Ground-state bootstrap of coupled anharmonic modes

On the whole of ℝ², with ħ = 1, H = ½(p_x² + p_y²) + V and
  V = 0.5x² + 0.5x⁴ − y² + 0.1y⁴ + 0.5x²y + 0.25x²y².
Bound the ground energy E₀ on both sides.

Bounds, including derived ones, are rounded outwards (lower ones down, upper ones up). Widths and growth factors come from the printed numbers, and keep two significant digits.

The ground state is invariant under x → −x. The partial derivatives of V are
  V_x = 2x³ + 0.5xy² + xy + x
  V_y = 0.5x²y + 0.4y³ + 0.5x² − 2y
Stationarity, ⟨[H, O]⟩ = 0, gives
  O = xp_x: ⟨p_x²⟩ = 2⟨x⁴⟩ + 0.5⟨x²y²⟩ + ⟨x²y⟩ + ⟨x²⟩
  O = yp_y: ⟨p_y²⟩ = 0.5⟨x²y²⟩ + 0.4⟨y⁴⟩ + 0.5⟨x²y⟩ − 2⟨y²⟩
  O = p_y: 0.5⟨x²y⟩ + 0.4⟨y³⟩ + 0.5⟨x²⟩ − 2⟨y⟩ = 0
So E₀ = ⟨ε⟩, with ε = 1.5x⁴ + 0.75x²y² + 0.3y⁴ + 1.25x²y + x² − 2y².

Every state has ⟨O†O⟩ ≥ 0, and the ground state also has ⟨O†[H, O]⟩ ≥ 0, as O cannot lower its energy. For O = ∂_x + W, with a polynomial W, these are ⟨P⟩ ≥ 0 and ⟨N⟩ ≥ 0, where
  P = xV_x + W² − W_x, N = ½V_xx − 2WV_x + 0.5|∇W|², and likewise in the other variables.

From below:
  O = ∂_x + 1.9x + 0.2xy: P₁ = 2x⁴ + 0.54x²y² + 1.76x²y + 4.61x² − 0.2y − 1.9
  O = ∂_y + 0.5 + 0.1y + 0.6x² − 0.1y²: P₂ = 0.36x⁴ + 0.38x²y² + 0.41y⁴ + 0.62x²y − 0.02y³ + 0.6x² − 2.09y² + 0.3y + 0.15
  ε − 0.5P₁ − 0.5P₂ = 0.32x⁴ + 0.29x²y² + 0.095y⁴ + 0.06x²y + 0.01y³ − 1.605x² − 0.955y² − 0.05y + 0.875
This equals −1.69 + vᵀGv, where the positive pivots of G's Gaussian elimination show that it is a sum of squares:
  v = (y², x², y, 1), G = [0.095, 0.145, 0.005, −0.484; 0.145, 0.32, 0.03, −0.8025; 0.005, 0.03, 0.013, −0.025; −0.484, −0.8025, −0.025, 2.565], pivots ≈ 0.095, 0.099, 0.0077, 0.029
Hence E₀ ≥ −1.69.

From above:
  O = ∂_x + 2.3x: N₃ = −9.2x⁴ − 2.3x²y² − 4.6x²y − 1.6x² + 0.25y² + 0.5y + 3.145
  O = ∂_y + 0.5y: N₄ = −0.5x²y² − 0.4y⁴ − 0.5x²y + 0.25x² + 2.6y² − 0.875
  −ε − 0.2N₃ − 0.8N₄ = 0.34x⁴ + 0.11x²y² + 0.02y⁴ + 0.07x²y − 0.88x² − 0.13y² − 0.1y + 0.071
This equals −0.55 + vᵀGv:
  v = (y², x², y, 1), G = [0.02, 0.055, 0, −0.08; 0.055, 0.34, 0.035, −0.44; 0, 0.035, 0.03, −0.05; −0.08, −0.44, −0.05, 0.621], pivots ≈ 0.020, 0.19, 0.024, 0.041
Hence E₀ ≤ 0.55.

Give weight 1 to x and y and weight 2 to each momentum. Both conditions, for all O up to a total weight, and stationarity, for products of two such O, form a semidefinite program in the moments. Its least and greatest ⟨H⟩ bound E₀, and its duals are checked exactly. The width between the bounds is relative to the zero-point energy, E₀ − min V ≈ 1.66.

constraints | free moments | lower | upper | width | seconds
⟨V⟩ with position moments only | 8 | −2.5001 | none | — | 0.03
weight 2, without ⟨O†[H, O]⟩ ≥ 0 | 7 | −1.55 | none | — | 0.04
weight 2 (8 operators) | 10 | −1.55 | 0.29 | 1.1 | 0.06
weight 3 (16 operators) | 20 | −0.894 | 0.09 | 0.59 | 0.06
weight 4 (30 operators) | 30 | −0.8415 | −0.29 | 0.33 | 0.2
weight 5 (50 operators) | 48 | −0.840061 | −0.37 | 0.28 | 0.9
weight 6 (80 operators) | 65 | −0.84001574 | −0.8388 | 7.3×10⁻⁴ | 4
weight 7 (120 operators) | 93 | −0.84001484 | −0.8400136 | 7.5×10⁻⁷ | 17
weight 8 (175 operators) | 119 | −0.84001482 | −0.84001481 | 6.0×10⁻⁹ | 69

Trial states give E₀ ≤ −0.8380 (Hartree product) and E₀ ≤ −0.84001479 (44 oscillator states a variable). The bootstrap's upper bound passes the first at weight 6.

With constraints left out at weight 6, each bound's distance from the opposite end of the best interval, [−0.84001482, −0.84001481], grows by the factor in brackets:

restriction | lower | upper
momenta appear in no product | −0.888 (×52000) | 0.16 (×820)
no product of two momenta | −0.840071 (×60) | −0.37 (×390)
⟨O†[H, O]⟩ ≥ 0 only to weight 5, stationarity kept | −0.840061 (×50) | −0.37 (×390)
⟨O†O⟩ only to weight 5 | −0.8400190 (×4.5) | −0.71 (×110)
no O of weight 6 acts on y | −0.840052 (×40) | −0.37 (×390)

The same constraints bound other means. The further columns are uncertified.

mean of | certified at weight 6 | a loose optimum at weight 2, without ⟨O†[H, O]⟩ ≥ 0 | Hartree product state
y | [−1.980, −1.969] | −0.043 | −1.98
x² | [0.30078, 0.30103] | 0.2752 | 0.30
y² | [4.2318, 4.2332] | 4.72 | 4.23
x²y² | [1.2418, 1.2432] | 1.28 | 1.27
x⁴ | [0.25297, 0.25331] | 0.09539 | 0.25
p_x² | [0.84082, 0.84182] | 0.96 | 0.84

The loose optimum has ⟨x⁴⟩/⟨x²⟩² = 1.26, while the true ratio is in [2.791, 2.800]. The covariance of x² and y² is in [−0.0326, −0.0296], so they are anticorrelated. The variance of y is at least 0.311, so the dipole sum rule makes its polarizability at least 4 × 0.311² ≥ 0.386.